Delsarte–Yudin and Cohn–Woo three-point bounds for 13 particles on the sphere S³ with the Yukawa repulsion exp(−3r)/r

N = 13 classical particles lie on the unit sphere in ℝ⁴, and r is the chord between two. The energy E sums exp(−3r)/r over all 78 pairs, and E₀ is its minimum.

Bounds are rounded outwards (lower ones down, upper ones up). The percentages that pairs and triples leave or close come from the printed bounds.

Write exp(−3r)/r as f(t), with t = x·y = 1 − r²/2. The zonal polynomials of S³ are P₁ = t, P₂ = (4t² − 1)/3, P₃ = 2t³ − t, P₄ = (16t⁴ − 12t² + 1)/5, … By the addition theorem, each structure factor S_k = 1 + (2/13) Σ_pairs P_k(t) is a sum of squares. For h = Σ c_k P_k,
E = 84.5 c₀ − 6.5 h(1) + Σ_pairs (f − h) + 6.5 Σ_(k≥1) c_k S_k,
so E₀ ≥ 84.5 c₀ − 6.5 h(1) if h ≤ f and c₁, c₂, … ≥ 0.

Where should h touch f? The uniform moments are ⟨t^j⟩ = 0, 1/4, 0, 1/8, … If S₁ to S_m vanished, a particle's 12 partners would have Σ t^j = 13⟨t^j⟩ − 1 = −1, 9/4, −1, 5/8, … up to j = m. Rule m, the Gauss or Radau quadrature for these sums, puts w partners at each root t of a polynomial. As f's derivatives are nonnegative, its Hermite interpolant there is an h ≤ f. Each has c_k ≥ 0, and proves E₀ ≥ 6.5 Σ w f. The last column is the rule's own 1 + Σ w P_(m+1)(t), which no real configuration can make negative. All entries are calculated from the unrounded t and w.
m | polynomial | t (w) | f(t) | lower bound | S_(m+1)
1 | 12t + 1 | −1/12 (12) | 0.008209 | 0.640 | −2.9
2 | (t + 1)(44t − 5) | −1 (2.12), 0.114 (9.88) | 0.001239, 0.01383 | 0.905 | −2.2
3 | 32t² + 12t − 5 | −5/8 (4.57), 1/4 (7.43) | 0.002485, 0.02071 | 1.0739 | 0.33
At m = 4 the rule needs w = −0.59 at t = −1. Rule 3 has S₅ = 3.0, S₆ = 1.2, S₇ = −0.43, S₈ = 1.1, S₉ = 1.2. Imposing S_k ≥ 0 up to k = 16 gives 1.0820.

For an explicit h of degree 3, round the nodes to −0.6, −0.6, 0.2, 0.2 (doubled where h is tangent). Calculated unrounded and shown to 6 decimals, f's divided differences are
order 0: 0.002611, 0.002611, 0.017779, 0.017779
order 1: 0.005194, 0.01896, 0.053279
order 2: 0.017208, 0.042898
order 3: 0.032112
h = 0.002611 + 0.005194(t + 0.6) + 0.017208(t + 0.6)² + 0.032112(t + 0.6)²(t − 0.2)
= 0.00961 + 0.029697t + 0.04932t² + 0.032112t³
= 0.02194 + 0.045753 P₁ + 0.03699 P₂ + 0.016056 P₃.
Here f − h = (t + 0.6)²(t − 0.2)² f⁽⁴⁾(ξ)/24 ≥ 0, h(1) = 0.120739 and E₀ ≥ 1.069.

Could real particles follow rule 3? Call its shells A, B. The polynomials ℓ_a = Σ ℓ_ak P_k that are 1 on shell a and 0 on the others are 0.2857 − 1.1429 P₁, 0.7143 + 1.1429 P₁. Sums of their products would be uniform averages, so a pair in shell c, at t, would carry 13 Σ ℓ_ak ℓ_bk P_k(t)/n_k − ℓ_a(1)δ_bc − ℓ_b(1)δ_ac triangles with the other sides a and b, where n_k = 1, 4 counts harmonics. The table uses the unrounded t and ℓ.
ab on c | Gram determinant | count
AA on A | −0.66 | 0.122
AB on A | 0.352 | 3.449
BB on A | 0.406 | 3.98
AA on B | 0.352 | 2.122
AB on B | 0.406 | 2.449
BB on B | 0.844 | 3.98
The count is positive, although a negative determinant forbids the triangle, for AA on A. About one particle, each of its B partners would see others at azimuthal cosines −0.733 (×2.449), 0.2 (×3.98), so (from the unrounded values) their structure factors on S² would start 0, 0, 0.17, 1, 3.22, 0.11, −0.25, first negative at k = 7.

For three distinct particles x, y, z let u = x·y, v = x·z, p = y·z − uv and q = (1 − u²)(1 − v²). The zonal polynomials of the azimuths about x become Q₀ = 1, Q₁ = p, Q₂ = (3p² − q)/2, Q₃ = (5p³ − 3pq)/2, Q₄ = (35p⁴ − 30p²q + 3q²)/8, Q₅ = (63p⁵ − 70p³q + 15pq²)/8, … Averaged over triples, M_k[i, j] = 11⟨u^i v^j Q_k⟩ + ⟨u^(i+j) (1 − u²)^k⟩ is positive semidefinite, by the same addition theorem, and the Gram determinant requires q ≥ p². A semidefinite program adds this up to total degree D, and interval arithmetic verifies its bound.
D | moments | nearest shells t (w) with w > 0.06, uncertified | lower bound | seconds
6 | 22 | −0.67 (3.4), −0.39 (1.5), 0.26 (7.1) | no gain | 0.3
8 | 40 | −0.68 (3.3), −0.4 (1.6), 0.23 (0.3), 0.26 (6.9) | 1.0821 | 0.2
10 | 66 | −0.71 (2.3), −0.53 (2.2), −0.17 (0.5), 0.26 (6.4), 0.33 (0.6) | 1.0854 | 0.4
12 | 101 | −0.72 (2.1), −0.55 (1.7), −0.38 (1), 0.1 (0.7), 0.27 (6.4) | 1.0884 | 1.2
14 | 146 | …, −0.65 (2.2), −0.43 (1.6), −0.05 (0.4), 0.21 (1.4), 0.28 (5.5) | 1.0888 | 15
16 | 203 | …, −0.5 (1.5), −0.28 (0.6), 0.06 (0.6), 0.27 (6.2), 0.33 (0.4) | 1.0892 | 29

The best of 1000 numerical descents has, numerically, 3 kinds of site (6 + 6 + 1). Its pairs lie at t = −0.742 (×3), −0.711 (×12), −0.529 (×6), −0.482 (×6), −0.441 (×3), 0.100 (×6), 0.102 (×6), 0.158 (×6), 0.266 (×6), 0.293 (×6), 0.331 (×12), 0.359 (×6), where f = 0.001981, 0.002102, 0.003014, 0.003322, 0.003619, 0.01332, 0.01338, 0.01570, 0.02177, 0.02377, 0.02692, 0.02958 (at the unrounded t). Its verified energy gives 1.0892 ≤ E₀ ≤ 1.1083. Pairs alone leave 2.4% of the upper bound. Triples close 0% of that at D = 6, 0.4% at D = 8, 12.9% at D = 10, 24.3% at D = 12, 25.9% at D = 14 and 27.4% at D = 16, leaving 1.7%.

At D = 12 the gain over pairs (uncertified) falls to 92% without M₀, 43% without M₁, 13% without M₂, 82% without M₃, 67% without M₄ and 90% without M₅. It stays above 95% without q ≥ p². These tests don't cover the other constraints. At D = 16, S₁ to S₇ are 0, 0, 0.013, 0.51, 2.7, 1.2, 0.10 in the relaxed optimum (where 0 means under 10⁻⁴) and 2.5×10⁻⁵, 0.010, 0.049, 0.54, 2.6, 1.1, 0.19 in the trial. On the trial, the certificate's slack comes from penalized triangles (32%), M₄ (19%), M₂ (18%), M₁ (17%), M₅ (6%) and smaller terms (8%). No pair's slack can exceed the gap, so interval bounds on it show that a ground state has every r ≥ 0.42.